The spin of five strongly repelling electrons on a seven-site cluster with 11 bonds

The seven sites have one orbital each, and the 11 bonds are 1–2–…–7, 1–3, 1–6, 1–7, 2–4 and 5–7. The Hamiltonian is H = −t Σ hᵢⱼ + U Σ nᵢ↑nᵢ↓, where hᵢⱼ = Σσ (c†ᵢσ cⱼσ + h.c.) hops along a bond. Here t = 1, so energies are in units of t.

This finite Hubbard model holds five electrons, and E(S) is its lowest energy with total spin S. Which spin does the ground state have at large U, and from which U on can that be proved?

Each U that suffices for the proof is rounded up, as are bounds marked ≤. Ratios come from the printed numbers.

The one-electron levels are −3.17741, −1.73205, −0.67836, 1 (twice), 1.73205 and 1.85577. The fully polarized state fills the lowest five, for an energy of −3.5878 at any U. Let T be the hopping, P project on states with no doubly occupied site, and Q = 1 − P. At U = ∞ only PTP is left.

S | multiplets in P | in Q | lowest of T | lowest of PTP
1/2 | 105 | 385 | −10.4973 | −5.0575
3/2 | 84 | 140 | −7.7652 | −4.4685
5/2 | 21 | 0 | −3.5878 | −3.5878

The doublet wins at U = ∞, and since that state feels no repulsion, its energy E* ≈ −5.0575 is an upper bound at every U. For another spin, let γ be the height of PTP above E*, and κ the depth of T below E*, so that Q(H − E*)Q ≥ U − κ. With B = QTP, the Schur complement shows that this spin lies above E* once U > κ + ‖B(PTP − E*)⁻¹B†‖, and more crudely once U > κ + ‖B‖²/γ. For S = 3/2 the crude value is about 2.7077 + 13.82/0.5890. Keeping all of QHQ gives the exact U at which the spin passes E*. Each value is rounded up and verified (0.06 s in all), and covers every larger U. S = 5/2 has no states in Q, and stays above E*.

S | κ | γ | ‖B‖² | U that suffices: crude | with the resolvent | with all of QHQ
3/2 | 2.7077 | 0.5890 | 13.82 | 26.2 | 23 | 18

So the ground state is a doublet for every U ≥ 18. The crude test asks for 1.46 times that, and the resolvent for 1.28 times. The doublet's own energy is lower at finite U, and an upper bound found at one U holds for all smaller U. Using it in place of E* extends the proof a step at a time.

from U | E(1/2) ≤ | first other spin to reach it | proved down to U
18 | −6.1322 | 3/2 | 4.5
4.5 | −8.0146 | none | 0

Together these prove S = 1/2 for all U ≥ 0. Uncertified values of E(S) − E*, for the spins that depend on U, are:

U | S = 1/2 | S = 3/2
0.5 | −5.048 | −2.437
1 | −4.690 | −2.192
2 | −4.068 | −1.776
5 | −2.793 | −0.975
10 | −1.754 | −0.375
20 | −0.978 | 0.055
50 | −0.415 | 0.363

Other electron numbers N < 7 go the same way.

N | E* | other S | κ | γ | ‖B‖² | U with the resolvent | with all of QHQ
2 | −5.4761 (S = 0) | 1 | −0.5666 | 0.5666 | 0.00 | 0 | 0
3 | −6.0871 (S = 1/2) | 3/2 | −0.4993 | 0.4993 | 0.00 | 0 | 0
4 | −5.9582 (S = 0) | 1 | 2.8070 | 0.2784 | 14.82 | 52.2 | 47.1
4 | the same | 2 | −1.3704 | 1.3704 | 0.00 | 0 | 0
6 | −2.8662 (S = 0) | 1 | 6.6311 | 0.1911 | 20.16 | 108 | 99.6
6 | the same | 2 | 3.8990 | 0.4272 | 12.56 | 31.1 | 25.3
6 | the same | 3 | −1.0104 | 1.0104 | 0.00 | 0 | 0